At which order in the interaction does each density-matrix bound fail? Malonaldehyde enol (C₃H₄O₂), (8e, 8o)

The model geometry is planar Cs, with these bond lengths in Å: C1–O1 1.31; C1–C2 1.36; C2–C3 1.43; C3–O2 1.23; O1–H1 1.00; C1–H2 1.09; C2–H3 1.07; C3–H4 1.10. Angles: O1–C1–C2 124°, C3–C2–C1 120°, O2–C3–C2 124°, H2–C1–C2 122°, H3–C2–C1 121°, H1–O1–C1 107°, H4–C3–C2 116°. Dihedrals: O1–C1–C2–C3 0°, O2–C3–C2–C1 0°, H1–O1–C1–C2 0°. H is the Coulomb Hamiltonian of 8 electrons in the 8 active orbitals of a ¹A′ CASSCF/cc-pVDZ solution, with 15 inner orbitals (14 a′, 1 a″) kept full. The orbitals listed are the canonical Hartree–Fock orbitals of this H. This finite model is defined by its integrals in double precision, and its lower bounds say nothing about the continuum.

Orbitals (Cs labels; main atomic weights):
1 (a′): σ(C1–O1); O1 2p 60%, C1 2p 20%
2 (a′): σ(C1–O1, O1–H1); O1 2p 66%, H1 1s 19%
3 (a″): π(C3–O2); O2 2p 54%, C3 2p 36%
4 (a″): π(C1–C2); C2 2p 52%, C1 2p 29%
5 (a″): π*(C–O, C–C); C1 2p 45%, C3 2p 21%, O2 2p 14%
6 (a″): π*(C–C, C–O); C3 2p 39%, C2 2p 27%, O2 2p 14%
7 (a′): σ*(O1–H1); H1 1s 52%, O1 2p 15%, non-valence 15%
8 (a′): σ*(C1–O1); C1 2p 32%, O1 2p 28%, C1 2s 18%, non-valence 10%

The determinant Φ with occupations |22220000⟩ lies at −265.6522 hartree. E is H's lowest singlet eigenvalue, in millihartree (mEh) from there, and −E will be called the correlation energy. Now let F be Φ's Fock operator and H(λ) = F + λ(H − F), with integrals again in double precision. E(λ) is its lowest singlet eigenvalue minus ⟨Φ|H(λ)|Φ⟩. How do the lower bounds on E(λ)/λ² depend on λ?

Energy bounds are rounded outwards (lower ones down, upper ones up). The gaps and percentages that follow come from the printed numbers.

⟨H⟩ is linear in the one- and two-electron density matrices (the moments), so its minimum under conditions that every state obeys is a lower bound, here certified in interval arithmetic. The minimizing moments are called the optimum. With annihilators a, occupations n = a†a and their total N, ⟨B†B⟩ ≥ 0 for any linear combination B of monomials aa (D), a†a† (Q) or a†a (G). For aaa (T1) or a†aa (T2), the three-electron terms cancel in ⟨B†B + BB†⟩ ≥ 0. The moments are spin-invariant, and obey the sum rules ⟨X(N − 8)⟩ = ⟨XS_z⟩ = 0 for X = 1 or a†a.

The orbital energies are −924, −739, −544, −373, 171, 378, 846, 883 mEh. As λ → 0, E/λ² tends to the MP2 energy. In it, moving electrons i,j → a,b gives −c(x² + y² − xy)/Δ, with the repulsion integrals x = (i,a|j,b) and y = (i,b|j,a), the rise Δ in orbital energies, and c = 1, 2 or 4 orderings of the indices. The largest terms are:
1,2 → 7,8: (1,7|2,8) = 62 and (1,8|2,7) = −25, so −4×(62² + 25² + 62×25)/3392 = −7.1
4,4 → 5,5: (4,5|4,5) = 87, so −87²/1088 = −7.0
3,4 → 5,6: (3,5|4,6) = 51 and (3,6|4,5) = 31, so −4×(51² + 31² − 51×31)/1466 = −5.4
3,3 → 5,6: (3,5|3,6) = 65, so −2×65²/1637 = −5.2
2,2 → 7,7: (2,7|2,7) = 125, so −125²/3170 = −4.9
1,2 → 7,7: (1,7|2,7) = 87, so −2×87²/3355 = −4.5
1,2 → 8,8: (1,8|2,8) = −86, so −2×86²/3429 = −4.3
From unrounded integrals, all terms add up to −69.25 (uncertified).

Bounds on E/λ², from above by the numerically exact full-CI state Ψ, with each gap as a share of that correlation energy. Pauli caps each spin orbital at one electron, and – was not solved. At λ = 2, the lowest state is no longer one that resembles Φ.
λ | weight of Φ | upper | D+Pauli | DQ | DG | DQG | DQG+T1 | DQG+T1+T2
1/32 | 0.99997 | −69.908 | −112390 (160668%) | −318 (355%) | −73.65 (5.4%) | −72.41 (3.6%) | −70.196 (0.41%) | –
1/16 | 0.99986 | −70.582 | −56419 (79834%) | −315 (346%) | −74.39 (5.4%) | −73.14 (3.6%) | −70.862 (0.40%) | –
1/8 | 0.9994 | −71.9769 | −28443 (39417%) | −310 (331%) | −75.92 (5.5%) | −74.65 (3.7%) | −72.246 (0.37%) | −71.9774 (0.00069%)
1/4 | 0.9975 | −74.9717 | −14473 (19205%) | −301 (301%) | −79.24 (5.7%) | −77.91 (3.9%) | −75.251 (0.37%) | −74.9737 (0.0027%)
1/2 | 0.9876 | −81.9762 | −7533 (9089%) | −290 (254%) | −87.14 (6.3%) | −85.65 (4.5%) | −82.419 (0.54%) | −81.9900 (0.017%)
1 | 0.914 | −102.6360 | −4150 (3943%) | −821 (700%) | −110.77 (7.9%) | −108.60 (5.8%) | −103.904 (1.2%) | −102.7586 (0.12%)
2 | 0.019 | −213.345 | −2538 (1090%) | −1625 (662%) | −226.29 (6.1%) | −221.53 (3.8%) | −216.46 (1.5%) | −214.193 (0.40%)
−1/2 | 0.9939 | −60.3445 | −10552 (17386%) | −402 (566%) | −63.64 (5.5%) | −62.63 (3.8%) | −60.894 (0.91%) | −60.3502 (0.0094%)
−1 | 0.981 | −53.6382 | −6420 (11869%) | −1431 (2568%) | −57.26 (6.8%) | −56.36 (5.1%) | −54.522 (1.6%) | −53.6704 (0.060%)
seconds at λ = 1 | – | – | 0.3 | 0.4 | 0.6 | 0.7 | 1.5 | 8.7

If a gap in E goes as λᵖ, then doubling λ multiplies the gap in E/λ² by 2ᵖ⁻².
conditions | λ | p
D+Pauli | 1/32 to 1/16 | 2 + log₂(56348.418/112320.092) = 1.0
DQ | 1/32 to 1/16 | 2 + log₂(244.418/248.092) = 2.0
DG | 1/32 to 1/16 | 2 + log₂(3.808/3.742) = 2.0
DQG | 1/32 to 1/16 | 2 + log₂(2.558/2.502) = 2.0
DQG+T1 | 1/32 to 1/16 | 2 + log₂(0.280/0.288) = 2.0
DQG+T1+T2 | 1/4 to 1/2 | 2 + log₂(0.0138/0.0020) = 4.8
To judge by these couplings: D+Pauli fails already at first order; DQ, DG, DQG and DQG+T1 get the second-order (MP2) term wrong; DQG+T1+T2 has an error that falls much faster than λ².

An eigenvalue is the least value of a condition's mean square over B with coefficients of norm 1. These are uncertified, like the moments below (– if above −10⁻⁵).
λ | 1/8 | 1/4 | 1/2 | 1 | 2 | −1/2 | −1
G at the DQ optimum | −0.0091 | −0.034 | −0.13 | −3.0 | −3.0 | −0.21 | −3.0
T1 at the DQG optimum | −0.00009 | −0.00038 | −0.0017 | −0.0090 | −0.072 | −0.00076 | −0.0025
T2 at the DQG optimum | −0.00019 | −0.00083 | −0.0037 | −0.019 | −0.099 | −0.0017 | −0.0060

At λ = 1/4, the DQ optimum violates G, for example on orbitals 1 [σ(C1–O1)] and 2 [σ(C1–O1, O1–H1)]. For B = a†₁↑a₂↑, B†B = (1−n₁↑)n₂↑ = n₂↑ − n₁↑n₂↑ has the rounded mean 0.000 in Ψ, but −0.003 in that optimum.

At λ = 1/4, the DQG optimum violates T1, for example on orbitals 3 [π(C3–O2)], 4 [π(C1–C2)] and 6 [π*(C–C, C–O)]. Take B₁ = a₆↓a₄↑a₃↑ and B₂ = a₆↑a₄↑a₃↓ (braces are anticommutators).
rounded mean of | Ψ | DQG
{B₁†, B₁} = n₃↑n₄↑n₆↓ + (1−n₃↑)(1−n₄↑)(1−n₆↓) = 1 − n₃↑ − n₄↑ − n₆↓ + n₃↑n₄↑ + n₃↑n₆↓ + n₄↑n₆↓ | 0.00003 | 0.00001
{B₂†, B₂} = n₃↓n₄↑n₆↑ + (1−n₃↓)(1−n₄↑)(1−n₆↑) | 0.00009 | −0.00002
{B₁†, B₂} = [n₄↑ + (1−n₄↑)]a†₃↑a†₆↓a₆↑a₃↓ = a†₃↑a†₆↓a₆↑a₃↓ | 0.00004 | 0.00009
The last column's −0.00002 for B₂ is already impossible, and the cross term makes it worse. For B = B₁ − B₂, ⟨B†B + BB†⟩ = 0.00001 − 0.00002 − 2×0.00009 = −0.00019, against 0.00004 in Ψ.

At λ = 1/4, the DQG optimum violates T2, for example on orbitals 1 [σ(C1–O1)], 2 [σ(C1–O1, O1–H1)], 3 [π(C3–O2)], 7 [σ*(O1–H1)] and 8 [σ*(C1–O1)]. Take B₁ = a†₈↓a₇↑a₃↑ and B₂ = a†₂↓a₃↑a₁↑.
rounded mean of | Ψ | DQG
{B₁†, B₁} = n₃↑n₇↑(1−n₈↓) + (1−n₃↑)(1−n₇↑)n₈↓ = n₈↓ + n₃↑n₇↑ − n₃↑n₈↓ − n₇↑n₈↓ | 0.00033 | 0.00010
{B₂†, B₂} = n₁↑(1−n₂↓)n₃↑ + (1−n₁↑)n₂↓(1−n₃↑) | 0.00030 | 0.00000
{B₁†, B₂} = −[n₃↑ + (1−n₃↑)]a†₂↓a†₇↑a₈↓a₁↑ = −a†₂↓a†₇↑a₈↓a₁↑ | 0.00011 | 0.00014
In the last column B₂ has a mean square of about zero, which by Cauchy–Schwarz leaves no room for such a cross term. For B = B₁ − B₂, ⟨B†B + BB†⟩ = 0.00010 + 0.00000 − 2×0.00014 = −0.00018, against 0.00041 in Ψ.

At λ = 2, the DQ optimum violates G, for example on orbitals 3 [π(C3–O2)] and 8 [σ*(C1–O1)]. For B = a†₃↑a₈↓, B†B = (1−n₃↑)n₈↓ = n₈↓ − n₃↑n₈↓ has the mean 0.035 in Ψ, but −1.485 in that optimum.

At λ = −1, the DG optimum violates Q, for example on orbitals 1 [σ(C1–O1)], 2 [σ(C1–O1, O1–H1)], 7 [σ*(O1–H1)] and 8 [σ*(C1–O1)]. Take B₁ = a†₈↑a†₈↓, B₂ = a†₇↑a†₇↓, B₃ = a†₂↑a†₂↓ and B₄ = a†₁↑a†₁↓.
rounded mean of | Ψ | DG
B₁†B₁ = (1−n₈↑)(1−n₈↓) = 1 − n₈↑ − n₈↓ + n₈↑n₈↓ | 0.9949 | 0.9950
B₂†B₂ = (1−n₇↑)(1−n₇↓) = 1 − n₇↑ − n₇↓ + n₇↑n₇↓ | 0.9943 | 0.9944
B₃†B₃ = (1−n₂↑)(1−n₂↓) = 1 − n₂↑ − n₂↓ + n₂↑n₂↓ | 0.0022 | 0.0026
B₄†B₄ = (1−n₁↑)(1−n₁↓) = 1 − n₁↑ − n₁↓ + n₁↑n₁↓ | 0.0019 | 0.0023
B₁†B₂ = a₈↓a₈↑a†₇↑a†₇↓ = a†₇↑a†₇↓a₈↓a₈↑ | 0.0006 | 0.0017
B₁†B₃ = a₈↓a₈↑a†₂↑a†₂↓ = a†₂↑a†₂↓a₈↓a₈↑ | 0.0260 | 0.0351
B₁†B₄ = a₈↓a₈↑a†₁↑a†₁↓ = a†₁↑a†₁↓a₈↓a₈↑ | 0.0261 | 0.0298
B₂†B₃ = a₇↓a₇↑a†₂↑a†₂↓ = a†₂↑a†₂↓a₇↓a₇↑ | 0.0308 | 0.0352
B₂†B₄ = a₇↓a₇↑a†₁↑a†₁↓ = a†₁↑a†₁↓a₇↓a₇↑ | 0.0242 | 0.0348
B₃†B₄ = a₂↓a₂↑a†₁↑a†₁↓ = a†₁↑a†₁↓a₂↓a₂↑ | 0.0009 | −0.0003
For B = B₁ + B₂ − 11B₃ − 11B₄, the last column gives ⟨B†B⟩ = 0.9950 + 0.9944 + 121×0.0026 + 121×0.0023 + 2×0.0017 − 22×0.0351 − 22×0.0298 − 22×0.0352 − 22×0.0348 − 242×0.0003 = −0.4547, against 0.3481 in Ψ.

The DQ gap is 88 times the DG gap with repulsion (λ = 1), and 380 times it with attraction (λ = −1).